Relaxation rate of a facilitated spin chain with a softened constraint

In equilibrium the sites of an infinite chain independently hold 0 or 1, with probabilities 1/3 and 2/3. Site i is redrawn at rate 1 if at least one of the sets {i + 2}, {i − 1, i + 3} and {i + 1, i + 3} holds only 1's, and at rate 1/20 otherwise. Bound the generator's gap Δ.

All bounds are rounded outwards (lower ones down, upper ones up). The percentage width comes from the printed bounds, as does the percentage after “at least”, which is rounded down.

Minus the generator is H = Σhᵢ, where hᵢ = g(1 − average over site i), and the rate g depends on the context, which is written with a dot for that site. Comparison with independent sites gives Δ ≥ 1/20.

On 2 free sites (in parentheses) between fixed ones, the nonzero blocks of H are
0(00,01,10,11)000 (and 1 more with this spectrum): [[4,−2,−2,0], [−1,3,0,−2], [−1,0,3,−2], [0,−1,−1,2]]/60, eigenvalues 0, 1/20 (×2), 1/10
0(00,01,10,11)001 (and 1 more with this spectrum): [[4,−2,−2,0], [−1,3,0,−2], [−1,0,41,−40], [0,−1,−20,21]]/60, characteristic polynomial x(20x − 1)(1200x² − 1320x + 101), eigenvalues 0, 1/20, (33 − √786)/60, (33 + √786)/60
0(00,01,10,11)010 (and 1 more with this spectrum): [[42,−40,−2,0], [−20,60,0,−40], [−1,0,41,−40], [0,−20,−20,40]]/60, characteristic polynomial x(x − 1)(60x² − 123x + 44), eigenvalues 0, 0.462, 1, 1.59
0(00,01,10,11)100 (and 1 more with this spectrum): [[42,−2,−40,0], [−1,41,0,−40], [−20,0,22,−2], [0,−20,−1,21]]/60, eigenvalues 0, 1/20, 1, 21/20
0(00,01,10,11)101 (and 7 more with this spectrum): [[4,−2,−2,0], [−1,3,0,−2], [−1,0,3,−2], [0,−1,−1,2]]/3, eigenvalues 0, 1 (×2), 2

On 3 free sites, the slowest blocks of H are
0(000,001,010,011,100,101,110,111)000 (and 1 more with this spectrum): [[6,−2,−2,0,−2,0,0,0], [−1,43,0,−2,0,−40,0,0], [−1,0,5,−2,0,0,−2,0], [0,−1,−1,42,0,0,0,−40], [−1,0,0,0,5,−2,−2,0], [0,−20,0,0,−1,23,0,−2], [0,0,−1,0,−1,0,4,−2], [0,0,0,−20,0,−1,−1,22]]/60, characteristic polynomial x(20x − 1)²(10x − 1)(1200x² − 1320x + 101)(120x² − 144x + 17), eigenvalues 0, 1/20 (×2), (33 − √786)/60, 1/10, (36 − √786)/60, …
0(000,001,010,011,100,101,110,111)001 (and 1 more with this spectrum): [[6,−2,−2,0,−2,0,0,0], [−1,43,0,−2,0,−40,0,0], [−1,0,43,−40,0,0,−2,0], [0,−1,−20,61,0,0,0,−40], [−1,0,0,0,5,−2,−2,0], [0,−20,0,0,−1,23,0,−2], [0,0,−1,0,−1,0,42,−40], [0,0,0,−20,0,−1,−20,41]]/60, characteristic polynomial x(20x − 1)(20x − 21)(1200x² − 1320x + 101)(36000x³ − 79200x² + 36330x − 3181), eigenvalues 0, 1/20, (33 − √786)/60, 0.115, 0.479, …

Upper bounds. A test function Σₓe^(ikx)uₓ gives Δ ≤ f/S, its Dirichlet form over its variance, per site. Below, [w] is 1 where the string w occurs and 0 elsewhere. For u = [0000] at k = 0, f sums probability × rate × |change|² over one direction of each move that contributes: 000(1→0)000 2/2187 × 1/60 × 16; 000(1→0)001 4/2187 × 1/60 × 9; 000(1→0)01 4/729 × 1/3 × 4; 000(1→0)100 4/2187 × 1/60 × 1; 000(1→0)101 8/2187 × 1/3 × 1; 000(1→0)11 8/729 × 1/3 × 1; 100(1→0)000 4/2187 × 1/60 × 9; 100(1→0)001 8/2187 × 1/60 × 4; 100(1→0)01 8/729 × 1/3 × 1; 10(1→0)000 4/729 × 1/60 × 4; 10(1→0)001 8/729 × 1/60 × 1; 1(1→0)000 4/243 × 1/60 × 1. S is the Fourier sum of the covariances at all distances, and both come from unrounded values. The best few distinct bounds from each length of string, with k the best multiple of π/2 or π/3 for each u:
u | mean | covariance at distance 0, 1, … | k | S | f | Δ ≤
[0] | 1/3 | 2/9 | 0 | 2/9 | 1411/7290 | 0.871
[01] | 2/9 | 14/81, −4/81 | π | 22/81 | 137/486 | 137/132
[11] | 4/9 | 20/81, 8/81 | 0 | 4/9 | 322/729 | 161/162
[000] | 1/27 | 26/729, 8/729, 2/729 | 0 | 46/729 | 0.06123 | 0.971
[101] | 4/27 | 92/729, −16/729, 8/729 | π | 140/729 | 2191/10935 | 313/300
[0000] | 1/81 | 80/6561, 26/6561, 8/6561, 2/6561 | 0 | 152/6561 | 194/10935 | 291/380
[00000] | 1/243 | 242/59049, 80/59049, 26/59049, 8/59049, … | 0 | 158/19683 | 0.006186 | 0.771
[000000] | 1/729 | 0.00137, 0.000455, 80/531441, 26/531441, … | 0 | 0.002717 | 0.002153 | 0.793
Optimizing u on 2, 3, 7, 9 sites (2, 4, 64, 256 parameters, 0.9 s) gives Δ ≤ 0.866, 0.792, 0.584, 0.572 at k = 0.

Lower bounds. Let εₘ be the least nonzero level of m consecutive terms with the worst fixed boundary. Terms more than 3 apart commute, so their products are ≥ 0, and ‖h‖ ≤ 1. Squaring the block and adding its translates, as Knabe did, then gives Δ ≥ (mεₘ − 3²)/(m − 3), which no length below makes positive. More flexibly, a semidefinite program makes Σᵢⱼhᵢhⱼ/(m − |i − j|) − γΣhᵢ/m + Y⊗1 − 1⊗Y ≥ 0 on the block, where Y acts on the excited states of m − 1 terms, within each class of strings that they connect. Over all translates Y cancels and only distant products are missing, so H² ≥ γH and Δ ≥ γ.
m | largest matrix | εₘ ≥ | that boundary | unknowns in Y | γ | seconds
4 | 16 | 1/20 | 0…000 | 448 | 0.213 | 0.2
5 | 32 | 1/20 | 0…000 | 1920 | 0.281 | 3
6 | 64 | 1/20 | 0…000 | 7936 | 0.345 | 110
7 | 128 | 0.049999 | 0…000 | – | not run | 0.1
8 | 256 | 0.049999 | 0…000 | – | not run | 0.6

What mattered at m = 5. Each version of that inequality is limited by a worst block state (uncertified), whose products at distance 0, 1, … add up to about the best γ, in units of its energy. With Y = 0 it has ≈0, ≈0, ≈0, 50, 50% of its energy on successive terms (averaged over degenerate states), whereas Y forces equal shares.
version | % of its energy in the leading contexts | products by distance | γ
Y = 0 | 1·100: 39, 1·000: 28, 0·100: 19, 0·000: 14 | 0.0500, ≈0, ≈0, ≈0, ≈0 | 0.0499
no products beyond distance 3 | 0·000: 90, 0·010: 4, 1·000: 2, 1·100: 1, the rest: 3 | 0.096, 0.053, 0.015, 0.058 | 0.221
full | 0·000: 88, 0·010: 5, 1·000: 2, 1·100: 2, the rest: 3 | 0.109, 0.051, 0.007, 0.056, 0.059 | 0.281

So 0.345 ≤ Δ ≤ 0.572, a width of 40% of the upper bound. The level ε₈ ≤ 0.050001, with ≈0, ≈0, ≈0, ≈0, ≈0, ≈0, 50, 50% of its energy on successive terms (averaged over its degenerate states), lies at least 85% below Δ: the ends put it inside the bulk gap.